Stark shift of OCl₂ at 100 kV/cm

Treat OCl₂ as a rigid rotor with principal axes a, b and c, ignoring nuclear spin. Its calculated dipole (B3LYP/def2-TZVPPD) is 0.56 D along the b axis. With no angular momentum about the field, a state is a function of the field's direction n = (x, y, z) in the frame (a, b, c). In GHz, with its rounded rotational constants, a coupling of 0.5034 per D·kV/cm and L = −i n×∇ on the unit sphere,

H = 43.4 L_x² + 3.57 L_y² + 3.3 L_z² − 28.2y.

Bound its lowest eigenvalue E, and how well 100 kV/cm orients the dipole. All claims are about this model, not about experiment.

Bounds, including derived ones and any figure marked "at least", are rounded outwards (lower ones down, upper ones up). Gaps and percentages come from the printed bounds.

The field term alone gives E ≥ −28.2. To use the kinetic energy, take Barta's bound E ≥ min Hψ/ψ with ψ = exp(k·n). The linear part of this local energy is (46.7k_y − 28.2)y, when k_x = k_z = 0, and the rest is −43.4(n×k)_x² − 3.57(n×k)_y² − 3.3(n×k)_z². Cancelling the linear part, with k ≈ (0, 0.604, 0), proves E ≥ −15.9. The better choice k = (0, 0.42, 0) has

Hψ/ψ ≈ −8.586y − 0.582x² − 7.656z².

Add 7.66(x² + y² + z² − 1), which is zero, and complete the squares:

7.078x² + 7.66(y − 0.5604)² + 0.00424z² − 10.066.

Done in exact fractions, this gives E ≥ −10.07.

From above, k = (0, 0.56, 0) has |⟨n⟩| = coth 2|k| − 1/(2|k|) = 0.34543, with |k| = 0.56000, and energy (0.34543/0.56000)(23.35·0.56² − 28.2·0.56). Hence E ≤ −5.22.

For a convergent ladder, keep the spherical harmonics up to J, and within the rest replace the field term by its minimum, −28.2. That lowers H and leaves only shell J + 1 coupled; higher shells lie above 3.3(J + 2)(J + 3) − 28.2. At J = 0 the coupled levels solve E = −28.2²/[3(18.50 − E)], the rest of shell 1 lies at −21.33 and 18.77, and the bound is the least of all these.

J | lower | Ritz (upper) | gap/|E| | time
0 | −22 | 0 | 407% | 6 ms
1 | −9.6 | −5.1 | 83% | 7 ms
2 | −5.414 | −5.390 | 0.44% | 5 ms
3 | −5.40596 | −5.40553 | 0.0080% | 6 ms
4 | −5.4058198 | −5.4058158 | 7.4×10⁻⁵% | 8 ms
5 | −5.4058191 | −5.4058190 | 1.8×10⁻⁶% | 10 ms

So the exponentials miss E by 86% from below and 3.4% from above, and the ladder passes them at J = 1 and J = 2. Second-order perturbation theory, −(28.2²/46.7)/3 = −5.676, is too low by at least 0.27. Harmonic libration about the field, with quanta 13.64 and 49.47, gives half their sum less 28.2, or 3.355, too high by at least 8.7.

E is concave in the field, and its slope against the relative field is −28.2⟨cos⟩, for the angle between dipole and field. At 99 and 101 kV/cm it is at least −5.30341 and −5.50906, against at most −5.40581 midway. So (−5.30341 + 5.40581)/0.01 ≤ 28.2⟨cos⟩ ≤ (−5.40581 + 5.50906)/0.01, and for OCl₂ ⟨cos⟩ lies in [0.3631, 0.3662]. The next eigenvalue of this H, 6.87 above E without a field, lies in [3.911130, 3.911132] by the last row's matrices, which is 9.31694 to 9.31696 above it.

Gaps and ratios use the printed bounds unless stated. Intermediate decimals and uncertified values are each rounded from full precision, but the libration estimate uses the printed ones. The comparisons with E use the table's best bounds, which are tighter than the worked exponentials'.